Closed-form bounds for a C₂₂H₁₆ hydrocarbon with four hexagons in the Hubbard model

The molecule is C₂₂H₁₆, with the SMILES C=Cc1ccc2c(ccc3c(-c4ccccc4)cccc32)c1. Its 22 carbons, numbered in that order, have one π orbital each, and the 25 bonds are 1–2–…–17, 18–19–20–21, 3–22, 6–21, 7–22, 10–21, 11–18 and 12–17. The Hamiltonian is H = −t Σ hᵢⱼ + U Σ nᵢ↑nᵢ↓, where hᵢⱼ = Σσ (c†ᵢσ cⱼσ + h.c.) hops along a bond. Here t = 1 and U = 12, so energies are in units of t.

We bracket E₀, the lowest energy of this finite lattice model with 22 π electrons, from the bond graph and its spectrum. Working figures are rounded, while bounds come from interval arithmetic.

Bounds are rounded outwards (lower ones down, upper ones up), and working figures to the nearest. Gaps and percentages come from the printed bounds, and a percentage after “at least” is rounded down.

The graph is bipartite, with the 11 atoms 1, 3, 5, 7, 9, 11, 13, 15, 17, 19 and 21 on one sublattice and 11 on the other, so by Lieb's theorem the ground state has spin 0. Its adjacency matrix A has no zero eigenvalues, and the eigenvalues are ±x, where y = x² solves y¹¹ − 25y¹⁰ + 265y⁹ − … − 100 = 0. So x = 2.49412, 2.21313, 1.95668, 1.63162, 1.48740, 1.21241, 1.14882, 1, 0.86751, 0.59649 and 0.52934. Dropping the repulsion gives E₀ ≥ −2Σx ≥ −30.276.

At half filling the repulsion equals 6Σ(nᵢ − 1)². Give each atom all of its repulsion and half of each hop. Its d neighbours act as one orbital with hopping √d/2, so that star's lowest energy is 3 − √(9 + d). With one of degree 1, 14 of degree 2 and seven of degree 3, E₀ ≥ −0.1623 − 14×0.3167 − 7×0.4642 = −7.8455.

Langer and Mattis's bound splits H − 66 by spin, into two copies of Tσ + 3Σsᵢ(nᵢσ − ½), where Tσ is one spin's hopping and sᵢ = 2nᵢ,−σ − 1 = ±1 is conserved. With s the diagonal matrix of those signs, each is at least −½tr√(A² + 9 − 3(As + sA)). Changing sign on one sublattice reverses only the last term, so by concavity it can be dropped:
E₀ ≥ 66 − tr√(A² + 9) ≈ 66 − 2(3.9014 + 3.7280 + 3.5817 + 3.4150 + 3.3485 + 3.2357 + 3.2124 + 3.1623 + 3.1229 + 3.0587 + 3.0463) = −7.6258, and the certified bound is E₀ ≥ −7.626.

Counting closed walks avoids the eigenvalues. From tr A² = 50, Jensen's inequality gives E₀ ≥ 66 − 22√(25/11 + 9) ≥ −7.865. The graph has 25 bonds, 35 two-bond paths, 50 three-bond paths, seven three-armed stars and four 6-cycles, so tr A⁴ = 2×25 + 4×35 = 190 and tr A⁶ = 2×25 + 12×35 + 6×50 + 12×7 + 12×4 = 902. The Gauss rule with these moments of y = x² has nodes at the roots of 70y² − 431y + 375, 1.049 and 5.108, with weights 15.367 and 6.633. It can only overestimate √(y + 9), whose fourth derivative is negative, so E₀ ≥ −7.628, which recovers 99% of the 0.239 that Jensen lost.

For upper bounds, let the two spins fill the negative levels of −A with opposite staggered potentials ±Δ. At Δ = 5.8, with ω = √(x² + Δ²), each eigenvalue ±x contributes −x²/ω to the hopping energy and Δ/ω to the total staggered moment.

x | eigenvalues | ω | x²/ω | Δ/ω
2.49412 | 2 | 6.3135 | 0.9853 | 0.9187
2.21313 | 2 | 6.2079 | 0.7890 | 0.9343
1.95668 | 2 | 6.1212 | 0.6255 | 0.9475
1.63162 | 2 | 6.0251 | 0.4418 | 0.9626
1.48740 | 2 | 5.9877 | 0.3695 | 0.9687
1.21241 | 2 | 5.9254 | 0.2481 | 0.9788
1.14882 | 2 | 5.9127 | 0.2232 | 0.9809
1.00000 | 2 | 5.8856 | 0.1699 | 0.9855
0.86751 | 2 | 5.8645 | 0.1283 | 0.9890
0.59649 | 2 | 5.8306 | 0.0610 | 0.9948
0.52934 | 2 | 5.8241 | 0.0481 | 0.9959

The hopping energy is −8.1794, and the moment per atom is m = 0.96879. Each atom's double occupancy is (1 − mᵢ²)/4, and uneven moments only lower the total, so this spin-density wave's repulsion is at most 66(1 − m²) ≈ 4.0554, and E₀ ≤ −4.123. A self-consistent unrestricted determinant reaches −4.126, with |n↑ − n↓| = 0.99 (1), 0.97 (2, 4, 5, 8, 9, 13, 14, 15, 16, 17, 18, 19, 20, 22) and 0.96 (3, 6, 7, 10, 11, 12, 21) on the atoms in brackets.

A product of singlets puts the six-electron ground state on the hexagons {3, 4, 5, 6, 7, 22}, {10, 11, 18, 19, 20, 21} and {12, 13, 14, 15, 16, 17} (at most −1.3998 each) and the two-electron one on 1–2 and 8–9 (6 − √40 = −0.3246 each). The other five bonds average to zero, so E₀ ≤ −4.848.

With the product of singlets, −7.626 ≤ E₀ ≤ −4.848, a gap of 57% of that state's binding energy from separate atoms. A matrix-product state of bond dimension 200 reaches −5.459, so at least 21% of that gap is on the upper side. The ground state is also a trial state at any other U′, with energy E₀ + (U′ − 12)D, where D = Σ⟨nᵢ↑nᵢ↓⟩. Langer and Mattis's bound is −12.209 at U′ = 6.5 and −3.567 at U′ = 27.5, so (−3.567 + 5.459)/15.5 ≤ D ≤ (−5.459 + 12.209)/5.5. The mean double occupancy D/22 therefore lies between 0.005 and 0.056.